Low levels of a sum of two powers in two dimensions, bounded by tangent power laws

In the continuum in two dimensions, H = −∇² + V(r) (ħ = 1, mass ½), with V(r) = √r − 0.2/r. A level (n,ℓ) has n radial nodes and angular momentum ℓ. Bound (0,0), (0,1), (1,0), (0,2), (0,3), (2,0), (1,2), (1,3) and (3,0), with errors relative to each level's kinetic energy.

Bounds are rounded outwards (lower ones down, upper ones up). Errors and gaps come from the printed numbers.

Here V′ = 0.2/r² + 0.5/√r is positive, and V″ = −0.4/r³ − 0.25/r^(3/2). If V is a convex function of h(r), each tangent c + a h lies below V and bounds every level from below, by min–max. Concavity gives upper bounds. Any contact radius t is valid. The tables round the best t, and give the tangent's a and c, the level in the potential a h, and the bound that results. Errors are measured from the middle of the node count's intervals, in the last table.

For h = −1/r, rV″ + 2V′ = 0.75/√r is positive, so V is convex in h. Then a = 0.2 + 0.5t^(3/2) and c = 1.5√t. The Coulomb levels give E ≥ c − 0.25a²/N², with N = n + ℓ + 0.5. This is best where t³V′ = 0.2t + 0.5t^(5/2) equals 2N².
level | N | t | a | c | level of a h | lower | error
(0,0) | 0.5 | 0.85 | 0.59183 | 1.3829 | −0.3503 | 1.032 | 64%
(0,1) | 1.5 | 2.3 | 1.94406 | 2.27486 | −0.41993 | 1.854 | 32%
(1,0) | 1.5 | 2.3 | 1.94406 | 2.27486 | −0.41993 | 1.854 | 82%
(0,2) | 2.5 | 3.5 | 3.474 | 2.8062 | −0.4827 | 2.323 | 21%
(0,3) | 3.5 | 4.7 | 5.2947 | 3.2519 | −0.5721 | 2.679 | 16%
(2,0) | 2.5 | 3.5 | 3.474 | 2.8062 | −0.4827 | 2.323 | 87%
(1,2) | 3.5 | 4.7 | 5.2947 | 3.2519 | −0.5721 | 2.679 | 44%
(1,3) | 4.5 | 5.7 | 7.0043 | 3.5812 | −0.6057 | 2.975 | 35%
(3,0) | 3.5 | 4.7 | 5.2947 | 3.2519 | −0.5721 | 2.679 | 89%

For h = r², rV″ − V′ = −0.6/r² − 0.75/√r is negative, so V is concave in h. Then a = 0.1/t³ + 0.25/t^(3/2) and c = 0.75√t − 0.3/t. The oscillator gives E ≤ c + M√a, with M = 4n + 2ℓ + 2. This is best where t³V′ = 0.2t + 0.5t^(5/2) equals 0.5M².
level | M | t | a | c | level of a h | upper | error
(0,0) | 2 | 1.62 | 0.14477 | 0.7694 | 0.7610 | 1.531 | 59%
(0,1) | 4 | 2.9 | 0.05472 | 1.1738 | 0.9357 | 2.110 | 24%
(1,0) | 6 | 4.1 | 0.031565 | 1.4455 | 1.0660 | 2.512 | 45%
(0,2) | 6 | 4.1 | 0.031565 | 1.4455 | 1.0660 | 2.512 | 15%
(0,3) | 8 | 5.2 | 0.021794 | 1.6526 | 1.1810 | 2.834 | 11%
(2,0) | 10 | 6.2 | 0.0166135 | 1.81910 | 1.28893 | 3.109 | 41%
(1,2) | 10 | 6.2 | 0.0166135 | 1.81910 | 1.28893 | 3.109 | 26%
(1,3) | 12 | 7.2 | 0.013208 | 1.9708 | 1.3791 | 3.350 | 22%
(3,0) | 14 | 8.2 | 0.010828 | 2.1111 | 1.4568 | 3.568 | 39%

For h = √r, rV″ + V′/2 = −0.3/r² is negative, so V is concave in h. Then a = 0.4/t^(3/2) + 1 and c = −0.6/t. By scaling, E ≤ c + ε a^(4/5), where ε is a node-count bound for −∇² + √r.
level | ε | t | a | c | level of a h | upper | error
(0,0) | 1.5158 | 1.34 | 1.2579 | −0.4478 | 1.8212 | 1.374 | 21%
(0,1) | 2.0863 | 2.7 | 1.0902 | −0.2222 | 2.2355 | 2.014 | 2.9%
(1,0) | 2.3828 | 3.6 | 1.05856 | −0.1667 | 2.4938 | 2.328 | 9.2%
(0,2) | 2.4886 | 3.9 | 1.051935 | −0.15385 | 2.59147 | 2.4377 | 0.99%
(0,3) | 2.8119 | 5 | 1.03578 | −0.12000 | 2.89210 | 2.7721 | 0.49%
(2,0) | 2.9281 | 5.4 | 1.03188 | −0.1111 | 3.0025 | 2.892 | 5.8%
(1,2) | 2.9915 | 5.7 | 1.029393 | −0.10526 | 3.06164 | 2.9564 | 1.4%
(1,3) | 3.2421 | 6.7 | 1.023065 | −0.08955 | 3.30179 | 3.2123 | 0.80%
(3,0) | 3.352 | 7.1 | 1.02114 | −0.0845 | 3.4086 | 3.325 | 4.3%

A validated node count gives the true levels. They are shown with the gap between the best bounds above, the uncertified kinetic energy and mean radius, and the local power 1 + rV″/V′ there:
level | E between | envelope gap | ⟨T⟩ | ⟨r⟩ | power
(0,0) | 1.2900 and 1.2901 | 84% | 0.406 | 1.40 | 0.21
(0,1) | 2.0007 and 2.0008 | 35% | 0.453 | 2.79 | 0.38
(1,0) | 2.2804 and 2.2805 | 91% | 0.519 | 3.73 | 0.42
(0,2) | 2.43254 and 2.43255 | 22% | 0.521 | 3.99 | 0.43
(0,3) | 2.76927 and 2.76928 | 16% | 0.580 | 5.09 | 0.45
(2,0) | 2.8564 and 2.8565 | 93% | 0.615 | 5.73 | 0.46
(1,2) | 2.94806 and 2.94807 | 45% | 0.616 | 5.92 | 0.46
(1,3) | 3.20696 and 3.20697 | 36% | 0.663 | 6.93 | 0.47
(3,0) | 3.2952 and 3.2953 | 93% | 0.693 | 7.57 | 0.47

Of the eight steps between these levels in order of energy, the envelopes prove (0,0) < (0,1), (0,2) < (0,3) and (1,2) < (1,3).